The one-dimensional soft-Coulomb model of Li₂²⁺

Four electrons on a continuous line repel by w(r) = 1/√(r² + 1), in atomic units. Fixed nuclei of charges 3 and 3 at x = −1.5 and 1.5 attract each with v(x) = −3/√((x + 1.5)² + 1) − 3/√((x − 1.5)² + 1). E is the lowest singlet, and E′ the lowest triplet. Nuclear repulsion is not included.

Bounds, including those on v, orbital energies and Onsager's cost, are rounded outwards (lower ones down, upper ones up). Gaps and the percentage recovered come from the printed numbers.

Cutting the line at ±10 with Neumann conditions can only lower E, and v ≥ −0.611 outside. With one, two, three or four electrons out there, their repulsion dropped and the rest bounded as below, the energy is at least −8.646 − 0.611 = −9.257, −6.438 − 2 × 0.611 = −7.660, −3.501 − 3 × 0.611 = −5.334 or −4 × 0.611 = −2.444. So a lower bound for |x| < 10 holds on the whole line, up to −9.257.

At the nuclei, v(1.5) = −3/√10 − 3 = −3.949. Inside the cuts, orbitals 1 to 6 have energies of at least −3.501, −3.209, −2.443, −1.890, −1.450, −1.129. Dropping w gives E ≥ −2 × 3.501 − 2 × 3.209 = −13.420.

Onsager: w is positive definite, so the four electrons with countercharges 1.8 and 1.8 at −1.5 and 1.5 have energy ≥ 0, self-terms included. In place of their repulsion, v becomes −1.2/√((x + 1.5)² + 1) − 1.2/√((x − 1.5)² + 1), at a cost of ½(4 + 1.8² + 1.8²)w(0) + 3.24w(3) ≤ 6.265. The new levels inside the cuts give E ≥ −2 × 1.345 − 2 × 1.079 − 6.265 = −11.113, recovering 75% of w's effect (about 3.07).

A preliminary trial state gives E ≤ −10.34. Bazley's inequality w ≥ P[P(w + c)⁻¹P]⁻¹P − c holds for any projection P and shift c > 0. If P keeps the orbital products with energy under the cutoff −10.34 + 6c, all others stay at or above −10.34, and a finite matrix gives the bound. Projected singly, the pairs in the orbitals (1,1,2,2), even or odd under exchange, would trade means for harmonic means:
pair | number | ⟨w⟩ | 1/⟨1/(w + 0.1)⟩ − 0.1
(1,1) even | 1 | 0.641 | 0.559
(1,2) odd | 3 | 0.587 − 0.183 ≈ 0.404 | 0.372
(1,2) even | 1 | 0.587 + 0.183 ≈ 0.770 | 0.716
(2,2) even | 1 | 0.579 | 0.465
First order is about −13.420 + 0.641 + 3 × 0.404 + 0.770 + 0.579 ≈ −10.218. The cutoff −9.74 keeps 64 singlets and gives −10.360. The best trial state's main configurations in the first eight orbitals have these uncertified weights.
orbitals | energy | in that matrix's lowest state | in the best trial state
(1,1,2,2) | −2 × 3.501 − 2 × 3.209 = −13.420 | 0.8984 | 0.8966
(1,2,2,3) | −3.501 − 2 × 3.209 − 2.443 = −12.362 | 0.0609 | 0.0600
(1,1,2,4) | −2 × 3.501 − 3.209 − 1.890 = −12.101 | 0.0362 | 0.0374
(1,1,3,3) | −2 × 3.501 − 2 × 2.443 = −11.888 | 0.0018 | 0.0020
(1,2,2,5) | −3.501 − 2 × 3.209 − 1.450 = −11.369 | 0.0013 | 0.0015
(1,2,3,4) | −3.501 − 3.209 − 2.443 − 1.890 = −11.043 | 0.0003 | 0.0004
(1,2,3,6) | −3.501 − 3.209 − 2.443 − 1.129 = −10.282 | 0.0001 | 0.0002
all others | – | 0.0010 | 0.0019

Rayleigh–Ritz with walls at ±10 gives upper bounds, and gaps are relative to w's effect, 3.07.
c | cutoff | Neumann states | lower | upper | gap | time
0.1 | −9.74 | 64 | −10.360 | −10.345 | 0.49% | 80 ms
0.3 | −8.54 | 181 | −10.3522 | −10.3469 | 0.17% | 0.13 s
0.7 | −6.14 | 961 | −10.3486 | −10.3475 | 0.036% | 0.73 s
With fewer states, Neumann cuts at ±3 give −10.636 inside but only −11.150 outside, and walls there give −10.008. Neumann cuts at ±5 give −10.351 inside and −9.927 outside, and walls there give −10.345. Altogether −10.3486 ≤ E ≤ −10.3475.

The same method encloses the other state.
state | bound without w (inside the cuts) | main orbitals and weight | lower | upper | minus E
lowest triplet | −12.654 | (1,1,2,3), 84% | −9.7035 | −9.7013 | [0.6440, 0.6473]

Moving the two nuclei gives:
distance | nuclear repulsion | that plus E | E′ − E
2 | 9w(2) = 4.0249 | [−7.1909, −7.1882] | [0.6013, 0.6068]
2.5 | 9w(2.5) = 3.3425 | [−7.4050, −7.4025] | [0.6205, 0.6286]
3 | 9w(3) = 2.84605 | [−7.5026, −7.5014] | [0.6440, 0.6473]
3.5 | 9w(3.5) = 2.4725 | [−7.5524, −7.5502] | [0.6579, 0.6651]
4.5 | 9w(4.5) = 1.9524 | [−7.6033, −7.5977] | [0.6763, 0.6873]
The total falls at each step outwards.